Lowest level of an octomino with free and hard walls

· A · ·
· B C D
E F · ·
G H · ·

In the union of these 8 unit squares, a particle has the energy ∫|∇ψ|² + ∮αψ², so that ∂ψ/∂n + αψ = 0 on the boundary. Here α = ∞ (hard, ψ = 0) along the right of A and the top of CD; and α = 0 (free, or Neumann) on every other wall. Bound the lowest eigenvalue λ, in the continuum. How does λ respond to a change of one wall?

Bounds are rounded outwards (lower ones down, upper ones up). Gaps come from the printed bounds.

Along a straight run of squares, the energy per unit probability is at least the lowest level of an interval with the same length and end coefficients.

direction | runs | length | α at the ends | level ≥
along x | A | 1 | 0, ∞ | 2.467
along x | BCD | 3 | 0, 0 | 0
along x | EF, GH | 2 | 0, 0 | 0
along y | ABFH | 4 | 0, 0 | 0
along y | C, D | 1 | 0, ∞ | 2.467
along y | EG | 2 | 0, 0 | 0

No square's two runs are cheaper than B's, so slicing gives only λ ≥ 0.

From above, try a piecewise bilinear ψ with these corner values:

 ·  1  0  ·  ·
 ·  4  0  0  0
18 13  8  1  0
19 18 17  ·  ·
20 20 20  ·  ·

Summed over A to H, ∫|∇ψ|² = (60 + 556 + 244 + 4 + 124 + 364 + 16 + 40)/6 = 704/3 and ∫ψ² = (84 + 1684 + 292 + 4 + 10462 + 7234 + 13348 + 12676)/36 = 11446/9. So λ ≤ 1056/5723 ≤ 0.1846.

Hersch's method gives each shared edge its own number p, and adds p∫ψ² over that edge to the energy on one side and −p∫ψ² on the other, which changes nothing in total. Each square then separates into intervals with these Robin coefficients at their ends (α at walls), and λ is at least the lowest square's level. The table gives each interval's two coefficients and its ground state, with rounded constants and coordinates measured within the square, and adds up the exact levels, each rounded down.

square | x ends: ground state | y ends: ground state | level ≥
A | (0, ∞): cos(πx/2) | (−1.38, 0): cosh(1.52(1−y)) | 2.467 − 2.308 = 0.159
B | (0, 1.51): cos(0.990x) | (−0.97, 1.38): sinh(0.907(1−y) + 0.79) | 0.980 − 0.822 = 0.158
C | (−1.51, 1.38): cosh(1.52(1−x) + 1.5) | (0, ∞): cos(πy/2) | −2.301 + 2.467 = 0.166
D | (−1.38, 0): cosh(1.52(1−x)) | (0, ∞): cos(πy/2) | −2.308 + 2.467 = 0.159
E | (0, 0.28): cos(0.506x) | (−0.11, 0): cosh(0.338(1−y)) | 0.255 − 0.115 = 0.140
F | (−0.28, 0): cosh(0.555(1−x)) | (−0.2, 0.97): cos(0.675y + 0.29) | −0.309 + 0.455 = 0.146
G | (0, 0.04): cos(0.199x) | (0, 0.11): cos(0.326y) | 0.039 + 0.106 = 0.145
H | (−0.04, 0): cosh(0.201(1−x)) | (0, 0.2): cos(0.433y) | −0.041 + 0.187 = 0.146

Hence λ ≥ 0.140, set by E. Subdividing tightens this. Each row below uses the optimal p on its grid for the lower bound, and Rayleigh–Ritz with piecewise biquadratic functions for the upper one. Graded parts grow as 1:3:5:… from both ends.

parts per side | numbers p | functions | lower | upper | gap/upper | time
1 | 8 | 42 | 0.145 | 0.163 | 11% | 10 ms
2 equal | 48 | 148 | 0.1513 | 0.1599 | 5.4% | 20 ms
4 graded | 224 | 552 | 0.1560 | 0.1587 | 1.7% | 40 ms
8 graded | 960 | 2128 | 0.15768 | 0.15844 | 0.48% | 0.1 s
16 graded | 3968 | 8352 | 0.15819 | 0.15840 | 0.13% | 0.7 s

With a single wall changed, the same two methods give these enclosures of λ, for seven of the ten walls.

wall | α | lower | upper
top of CD | ∞ → 0 | 0.1156 | 0.1194
right of A | ∞ → 0 | 0.1367 | 0.1396
right of D | 0 → ∞ | 0.1582 | 0.1587
bottom of GH | 0 → ∞ | 0.8524 | 0.8534
right of FH | 0 → ∞ | 0.6852 | 0.6866
left of EG | 0 → ∞ | 0.8163 | 0.8172
top of A | 0 → ∞ | 0.1601 | 0.1605